A ±J spin glass on the diamond lattice, repeating every 24 sites

The infinite diamond lattice has sites (0,0,0), (1,1,1), repeated with periods (2,2,0), (2,0,2) and (0,2,2), with metric R² = x² + y² + z². Spins σ = ±1 have H = −Σ J σσ′, with bonds on the pairs at R² = 3. The couplings have periods (6,6,0), (4,0,4) and (0,4,4). A cell's sites are a (0,0,0), b (2,2,0), c (4,4,0), d (1,1,1), e (3,3,1), f (5,5,1), g (2,0,2), h (0,2,2), i (4,2,2), j (2,4,2), k (6,4,2), l (4,6,2), m (3,1,3), n (1,3,3), o (5,3,3), p (3,5,3), q (7,5,3), r (5,7,3), s (2,2,4), t (4,4,4), u (6,6,4), v (3,3,5), w (5,5,5), x (7,7,5). Two letters name a bond, which may cross into the next cell. Unless listed, J = 1.

Sample 1: J = −1 on ad, cq, cr, jp, jw, kq, lr, ns, pt, sx.
Sample 2: J = −1 on af, be, dg, fk, gq, gv, io, iw, ko, kx, lp, ot, qu, ru, uw, ux.
Sample 3: J = −1 on ad, af, am, bp, ce, cr, ej, fk, fl, gm, hn, io, iw, jw, ko, lr, ms, ns, ot, pt, tw, uw.
Sample 4: J = −1 on be, cq, dg, hn, jn, jw, sx, tw.

Bound each sample's ground-state energy per cell, E₀, over all configurations of the infinite lattice.

Per cell, E = −S + 2W, where S is the sum of the strengths |J|, and W is that sum over the broken (positive) terms. A loop with a negative product of J is frustrated: it must break a bond. If such loops are weighted so that those through each term add to at most its strength, their total weight is at most W. Those tried here repeat no letter, and loops must close in the infinite lattice.

Sample 1 has S = 48. Its shortest candidates have 6 terms (adboim, adhvsm, afcqgm, afcrhn, aflxsm, amiwjn, bdgvtp, beiwtp, bejwto, ceiwur, cejplf, cfkxur, cflxuq, dgmsnh, eimsnj, fkotpl, gmsxuq, hnjwtv, jnsvtp, kotwuq), and the best weights give W ≥ 17/3. Breaking cf, ms, pt in 2/3 of the cells and am, bd, bo, ce, hn, iw, jn, ot, tw, uw, ux in 1/3 of the cells would pay for these, but gives adhvtoim only 2/3 of a break. Allowing up to 8 terms (56 candidates) gives 6.
The certificate puts weight 1 on adboim, afcrhn, gmsxuq, jnsvtp, beiwurlp, cejwtokq. So E₀ ≥ −48 + 2·6 = −36.
Setting σ = +1 only on a, j, n, q, r, u, and reversing all spins with each step of (6,6,0), breaks am, ej, hn, pt, uw, ux, so W = 6 and E₀ = −36. The shortest loops proved 94% of W. A ground state can break terms with spare strength only at zero density, and here these are dg, dh, fk, fl, gv, hv, kx, lx.

Sample 2 has S = 48. Its shortest candidates have 6 terms (adboim, adhrlf, afcrhn, afkxsn, aflxsm, amgvhn, amiwjn, bdhnje, bdhvto, bokxlp, ceiokf, ceiwur, cejplf, cqkxlr, dgmsnh, fkqurl, gmsxuq, gqkxsv, jplxuw, lptwur), and the best weights give W ≥ 6.
The certificate puts weight 1/2 on adhrlf, adboim, amiwjn, afcrhn, bokxlp, bdhnje, ceiwur, ceiokf, fkqurl, gmsxuq, gqkxsv, jplxuw. So E₀ ≥ −48 + 2·6 = −36.
Setting σ = +1 only on a, b, d, o, u, and reversing all spins with each step of (0,4,4), breaks am, cr, dh, fk, gq, lp, so W = 6 and E₀ = −36. Strength is spare on be, bp, cq, dg, ej, gm, gv, hv, jp, ms, ns, ot, pt, sv, tv, tw.

Sample 3 has S = 48. Its shortest candidates have 6 terms (adboim, adgqkf, adhvsm, afcqgm, afcrhn, afkxsn, amgvhn, amiwjn, bdgmie, bdhvto, cejplf, cflxuq, cqgvhr, eimsnj, fkotpl, fkqurl, gmiwtv, hnjwtv, hrlxsv, imsvto), and the best weights give W ≥ 4.
The certificate puts weight 1 on afkxsn, bdgmie, cflxuq, hnjwtv. So E₀ ≥ −48 + 2·4 = −40.
Setting σ = −1 only on a, c, f, j, l, m, n, o, p, w, and reversing all spins with each step of (4,0,4), breaks af, fl, hv, im, so W = 4 and E₀ = −40. Strength is spare on ad, am, bo, bp, ce, cr, dh, ej, gq, gv, hr, io, iw, jp, ko, kq, lp, lr, ms, ot, pt, ru, sv, uw.

Sample 4 has S = 48. Its shortest candidates have 6 terms (adbpjn, adgqkf, adgvsn, afcqgm, afcrhn, afkxsn, aflxsm, amgvhn, bdgvtp, bdhnje, becrlp, bejwto, boiwjp, cflxuq, cqgvhr, cqkxlr, dgqurh, eimsnj, gmiwtv, gmsxuq, gqkxsv, hrlxsv, jnsvtp, jplxuw, kotwuq, lptwur), and the best weights give W ≥ 6.
The certificate puts weight 1 on adgqkf, amgvhn, boiwjp, cflxuq, eimsnj, lptwur. So E₀ ≥ −48 + 2·6 = −36.
Setting σ = +1 only on a, b, d, h, r, u, w, x, and reversing all spins with each step of (4,0,4) or (0,4,4), breaks af, gv, jn, jw, lr, qu, so W = 6 and E₀ = −36. Strength is spare on bd, be, ce, cr, dh, hr, ko, kx, ot, sv, sx, tv.

All this took 0.6 s, with the cell's loops already listed.